Temple's bound with a proved gap for a 10-site piece of the square lattice in the Hubbard model

The sites, with one orbital each, lie on a square grid:

 1   2   3   4
     5   6   7   8
             9  10

The 12 nearest-neighbour bonds are 1–2–3–4, 5–6–7–8, 9–10, 2–5, 3–6, 4–7, 7–9 and 8–10. The Hamiltonian is H = −Σ tᵢⱼhᵢⱼ + U Σ nᵢ↑nᵢ↓, where hᵢⱼ = Σσ (c†ᵢσ cⱼσ + h.c.) hops along a bond. The hopping tᵢⱼ is 0.3 on the diagonals 1–5, 2–6, 3–5, 3–7, 4–6, 4–8, 6–9, 7–10 and 8–9, and 1 on the other bonds, with U = 2.

With four electrons and total spin 1, this finite lattice model has 990 multiplets, with energies E₀ ≤ E₁ ≤ …. We bound E₀ from both sides, using only products of the Hamiltonian with vectors.

Bounds are rounded outwards: lower ones (including Temple's ρ) down, and upper ones (the mean energies) up. Differences and percentages come from the printed numbers.

Temple's inequality says that a state with mean energy m and variance σ² gives E₀ ≥ m − σ²/(ρ − m), provided that m < ρ ≤ E₁. It follows from ⟨(H − E₀)(H − ρ)⟩ ≥ 0. A Ritz value for E₁ is an upper bound, so it can't serve as ρ. But the repulsion is positive, so no level Eⱼ falls as U grows, and at U = 0 all are known. The one-electron levels are −3.2153, −2.1287, −0.9597, −0.2315, 0.2792, 0.3398, 0.9857, 1.1072, 1.7173 and 2.1061. Listing their occupations from the lowest up, the free triplets begin:

level | occupations | energy
E₀ | 211 | −9.5190
E₁ | 2101 | −8.7908
E₂ | 121 | −8.4324
E₃ | 21001 | −8.2801
E₄ | 210001 | −8.2195
E₅ | 1201 | −7.7042

So ρ = −8.791 is valid at U = 2. The trial states are Lanczos vectors grown from the free ground triplet, which has Σ⟨nᵢ↑nᵢ↓⟩ = 0.0034 + 0.0310 + 0.0464 + 0.0350 + 0.0182 + 0.0445 + 0.0685 + 0.0171 + 0.0194 + 0.0157 = 0.2992, and so m ≈ −9.5190 + 2×0.2992. The tridiagonal matrix begins with −8.92, −0.89, −1.93, −2.77, −2.65 on its diagonal and 0.92, 2.06, 2.64, 2.66 beside it. Lehmann's bound is Temple's for the vector of the same Krylov space that makes it highest. Widths are shares of the 0.114 that m gains in all.

Lanczos steps | m ≥ E₀ | σ² | ρ − m | Temple | width | Lehmann | width
0 | −8.9206 | 0.839 | 0.1296 | −15.4 | 5684% | −15.4 | 5684%
1 | −9.023 | 0.0529 | 0.232 | −9.26 | 208% | −9.24 | 190%
2 | −9.0317 | 0.00850 | 0.2407 | −9.068 | 32% | −9.062 | 27%
3 | −9.033383 | 0.00221 | 0.242383 | −9.0426 | 8.1% | −9.0403 | 6.1%
4 | −9.03382 | 0.000728 | 0.24282 | −9.0369 | 2.7% | −9.0359 | 1.8%
6 | −9.03403 | 0.000231 | 0.24303 | −9.03499 | 0.84% | −9.03446 | 0.38%
8 | −9.034107 | 0.000052 | 0.243107 | −9.03433 | 0.20% | −9.034207 | 0.088%
10 | −9.034118 | 0.0000083 | 0.243118 | −9.034153 | 0.031% | −9.034137 | 0.017%

Taking E₀ ≈ −9.034118, after one step the upper bound is off by 0.011 and Temple's by 0.23. The inequality allows the admixed states to sit at ρ, 0.243 above E₀, while their typical excitation energy σ²/(m − E₀) is 0.0529/0.011 ≈ 4.8. The numerical E₁ ≈ −8.292 in place of ρ would narrow Temple's last bracket by a factor of 3.05. Temple's last bound is −9.034153, and Lehmann's best gives −9.034137 ≤ E₀ ≤ −9.034118. This triplet is nondegenerate, with the next at least 0.243118 higher.